The quantum defect of the 1s ns series around a charge 2 with an inner muon

In atomic units and in the continuum, with a fixed centre, H = p₁²/414 + p₂²/2 − 2/r₁ − 2/r₂ + 1/r₁₂. Write its levels with L = 0 and even parity as −414 + εₙ, for n = 1, 2, …, and bound εₙ.

Final and intermediate bounds are rounded outwards (lower ones down, upper ones up), with their coefficients rounded in the safe direction. Gaps come from the printed bounds.

1. Projection. Let P put particle 1 in e^(−414r), at −414. States orthogonal to P lie above −207/2 − 2 = −211/2 even without repulsion. As ⟨r₁²⟩ = 1/57132 ≤ 0.00419², Pr₁₂P ≤ √(r² + 0.00419²)P, with r = r₂. By Cauchy–Schwarz 1/r₁₂ ≥ P(Pr₁₂P)⁻¹P, so the εₙ lie above the s levels of V = −2/r + 1/√(r² + 0.00419²).

2. Tangents. With y = r/0.00419, the repulsion is 0.00419f(y)/r², where f = y²/√(1 + y²). Its slope y(y² + 2)/(1 + y²)^(3/2) rises until y = √2 and then stays above 1, so f lies above its tangents of slope at most 1, whose coefficients are rounded down here. Each gives a Coulomb potential with a 1/r² term, which is solved by lowering ℓ and n by some δ. The rows include the best of six tangents tried.
At y = 8/15, the line 0.836y − 0.196 gives V ≥ −1.164/r − 0.000822/r², δ = 0.5 − √(0.5² − 0.001644) ≤ 0.00165 and ε₁ ≥ −1.164²/(2·0.99835²) ≥ −0.67969.
At y = 3/4, the line 0.984y − 0.288 gives V ≥ −1.016/r − 0.00121/r², δ = 0.5 − √(0.5² − 0.00242) ≤ 0.00243 and ε₁ ≥ −1.016²/(2·0.99757²) ≥ −0.51865.
At y² = (√5 − 1)/2, the line y − 0.301 gives V ≥ −1/r − 0.00127/r², δ = 0.5 − √(0.5² − 0.00254) ≤ 0.00255 and ε₁ ≥ −1²/(2·0.99745²) ≥ −0.50256.

3. Trial states. The cloud of e^(−414r) has the potential 1/r − (414 + 1/r)e^(−828r) < 1/r. So outer orbitals of charge 1 give εₙ ≤ −1/(2n²), by min–max. For e^(−r) the exponential term takes off a further (1/415)³·(414 + 415) ≥ 0.000011, so ε₁ ≤ −1/2 − 0.000011 ≤ −0.50001.

Result: −0.50256 ≤ ε₁ ≤ −0.50001. Relative to the fully screened binding energy, 1/2, the gaps are 35.9% (slope 0.836), 3.7% (slope 0.984) and 0.51% (slope 1). Higher up, with the best of these lines each time:
−0.12532 ≤ −1²/(2·1.99745²) ≤ ε₂ ≤ −1/8 = −0.125
−0.055651 ≤ −1²/(2·2.99745²) ≤ ε₃ ≤ −1/18 ≤ −0.055555
−0.020021 ≤ −1²/(2·4.99745²) ≤ ε₅ ≤ −1/50 = −0.02
−0.00125032 ≤ −1²/(2·19.99745²) ≤ ε₂₀ ≤ −1/800 = −0.00125
Every member's quantum defect lies between 0 and 0.00255.